Closed-form bounds for a C₂₂H₁₆ hydrocarbon with four hexagons in the Hubbard model

The molecule is C₂₂H₁₆, with the SMILES C(=Cc1ccc2cc3ccccc3cc2c1)c1ccccc1. Its 22 carbons, numbered in that order, have one π orbital each, and the 25 bonds are 1–2–…–16, 17–18–19–20–21–22, 1–17, 3–16, 6–15, 8–13 and 17–22. The Hamiltonian is H = −t Σ hᵢⱼ + U Σ nᵢ↑nᵢ↓, where hᵢⱼ = Σσ (c†ᵢσ cⱼσ + h.c.) hops along a bond. Here t = 1 and U = 1, so energies are in units of t.

We bracket E₀, the lowest energy of this finite lattice model with 22 π electrons, from the bond graph and its spectrum. Working figures are rounded, while bounds come from interval arithmetic.

Bounds are rounded outwards (lower ones down, upper ones up), and working figures to the nearest. Gaps and percentages come from the printed bounds, and a percentage after “at least” is rounded down.

The graph is bipartite, with the 11 atoms 1, 3, 5, 7, 9, 11, 13, 15, 18, 20 and 22 on one sublattice and 11 on the other, so by Lieb's theorem the ground state has spin 0. Its adjacency matrix A has no zero eigenvalues, and the eigenvalues are ±x, where y = x² solves y¹¹ − 25y¹⁰ + 266y⁹ − … − 64 = 0. So x = 2.4335, 2.1759, 2.0434, 1.6502, 1.4142, 1.3270, 1.0904, 1 (twice), 0.6023 and 0.3636. Dropping the repulsion gives E₀ ≥ −2Σx ≥ −30.201.

Langer and Mattis's bound splits H − 5.5 by spin, into two copies of Tσ + 0.25Σsᵢ(nᵢσ − ½), where Tσ is one spin's hopping and sᵢ = 2nᵢ,−σ − 1 = ±1 is conserved. With s the diagonal matrix of those signs, each is at least −½tr√(A² + 0.0625 − 0.25(As + sA)). Changing sign on one sublattice reverses only the last term, so by concavity it can be dropped:
E₀ ≥ 5.5 − tr√(A² + 0.0625) ≈ 5.5 − 2(2.4463 + 2.1902 + 2.0586 + 1.6690 + 1.4361 + 1.3503 + 1.1187 + 2×1.0308 + 0.6521 + 0.4413) = −25.3484, and the certified bound is E₀ ≥ −25.349.

Counting closed walks avoids the eigenvalues. From tr A² = 50, Jensen's inequality gives E₀ ≥ 5.5 − 22√(25/11 + 0.0625) ≥ −28.120. The graph has 25 bonds, 34 two-bond paths, 45 three-bond paths, six three-armed stars and four 6-cycles, so tr A⁴ = 2×25 + 4×34 = 186 and tr A⁶ = 2×25 + 12×34 + 6×45 + 12×6 + 12×4 = 848. The Gauss rule with these moments of y = x² has nodes at the roots of 398y² − 2339y + 1951, 1.0065 and 4.8704, with weights 14.7904 and 7.2096. It can only overestimate √(y + 0.0625), whose fourth derivative is negative, so E₀ ≥ −25.805, which recovers 84% of the 2.771 that Jensen lost.

From above, the free determinant has double occupancy 1/4 on each atom, so E₀ ≤ 5.5 − 2Σx ≤ −24.700.

The free determinant Φ can also be mixed with Σ(nᵢ↑ − ½)(nᵢ↓ − ½)Φ. Φ's bond orders pᵢⱼ = (sign A)ᵢⱼ are 0.814 (1–2), 0.433 (1–17), 0.439 (2–3), 0.525 (3–4), 0.662 (3–16), 0.756 (4–5), 0.524 (5–6), 0.615 (6–7), 0.478 (6–15), 0.601 (7–8), 0.538 (8–9), 0.485 (8–13), 0.735 (9–10), 0.587 (10–11), 0.736 (11–12), 0.536 (12–13), 0.606 (13–14), 0.601 (14–15), 0.551 (15–16), 0.600 (17–18), 0.681 (18–19) and 0.656 (19–20) up to symmetry. Before rounding, they have Σp⁴ = 3.971 over all pairs and Σp³ = 5.937 over bonds. By Wick's theorem the new state has norm² v = (22 + 2×3.971)/16 = 1.871, and lies (30.201 + 2×5.937)/(4v) = 5.622 above Φ. This two-state mixture has about −24.701 + 2.811 − √(2.811² + v), and gives E₀ ≤ −25.016.

With the two-state mixture, −25.349 ≤ E₀ ≤ −25.016, a gap of 1.3% of that state's binding energy from separate atoms. A matrix-product state of bond dimension 200 reaches −25.065, so at least 14% of that gap is on the upper side. Redoing the closed-form constructions at other U gives:

U | E₀ ≥ | ≤ free determinant | ≤ two-state mixture | gap to the best of these
0.25 | −28.868 | −28.825 | −28.846 | 0.076%
0.5 | −27.618 | −27.450 | −27.532 | 0.31%
2 | −21.600 | −19.200 | −20.312 | 6.3%
3 | −18.663 | −13.700 | −15.864 | 18%
4 | −16.327 | −8.200 | −11.541 | 41%